Quantum Max Cut on a graph with 6 vertices and 6 edges, with weights

On 6 qubits, hᵢⱼ = (1 − SWAPᵢⱼ)/2 projects on a singlet. Bound the top eigenvalue λ of Σ w hᵢⱼ over the 6 edges:
w = 2 on 1–2, 3–4, 5–6
w = 1 on 2–3, 2–5, 3–5

Bounds are rounded outwards (lower ones down, upper ones up). Percentages come from the printed bounds, and the share of λ that the matching achieves is rounded down.

Any state's score bounds λ from below. A maximum cut, {1,3,6} | {2,4,5}, misses 2–5, and scores 8/2 as a product state. Singlets on the matching 1–2, 3–4, 5–6 leave 1/4 on the other edges, and score 6 + 3/4 = 6.75.

From above, a star of d edges has Σh ≤ (d+1)/2, so the positive parts of 2⟨h⟩ − 1 form a fractional matching. Its dual, yᵢ + yⱼ ≥ w with y = 2 on {1,3,5} (0 elsewhere), gives λ ≤ (9 + 6)/2 = 7.5.

Squares of Hermitian operators are nonnegative, and expand by h² = h and {hᵢⱼ, hᵢₖ} = (hᵢⱼ + hᵢₖ − hⱼₖ)/2. Images are under the 6 symmetries generated by (3 5)(4 6) and (1 4)(2 3).
  (6 − 5h₁₂ − (h₂₃ + h₂₅))² = 36 − 30h₁₂ − 8(h₂₃ + h₂₅) − 2.5(h₁₃ + h₁₅) − 0.5h₃₅, weight 2, 3 images
The weighted sum is ≥ 0, with constant 3×2×36 = 216. Dropping non-edges, each coefficient of −h should reach 33w:
  1–2, 3–4, 5–6: 2×30 = 60, short by 6 each
  2–3, 2–5, 3–5: 2×2×8 + 2×0.5 = 33
Since h ≤ 1, λ ≤ (216 + 18)/33 < 7.0910.

Diagonalization certifies 6.88600 ≤ λ ≤ 6.88601. Measured from the lower end, the stars are 8.9% off and these squares 3.0%. At level k of a hierarchy, a semidefinite program finds the best sum of squares of degree-k polynomials in Paulis or swaps:
  Pauli level 1 (4 moments): λ ≤ 7.8751, 14% off
  swap level 1 (14 moments): λ ≤ 6.88601, <0.001% off
  Pauli level 2 (14 moments): λ ≤ 6.88601, <0.001% off
  swap level 2 (19 moments): λ ≤ 6.88601, <0.001% off

Total spin 3 scores 0. For each lower total spin S, the top eigenvalue, and its bound from swap level 1 with ⟨hS²⟩ = S(S+1)⟨h⟩ imposed:
  S = 2, irrep [5,1], dimension 6 − 1 = 5: 3; bound 3.073
  S = 1, irrep [4,2], dimension 15 − 6 = 9: x/2 ≈ 5.170, where x³ − 18x² + 91x − 122 = 0; bound 5.591
  S = 0, irrep [3,3], dimension 20 − 15 = 5: x/2 ≈ 6.886, where x² − 19x + 72 = 0; bound 6.887
Only S = 0 has a bound reaching λ.

By the printed squares alone, the matching achieves 6.75/7.0910 ≥ 95.1% of λ.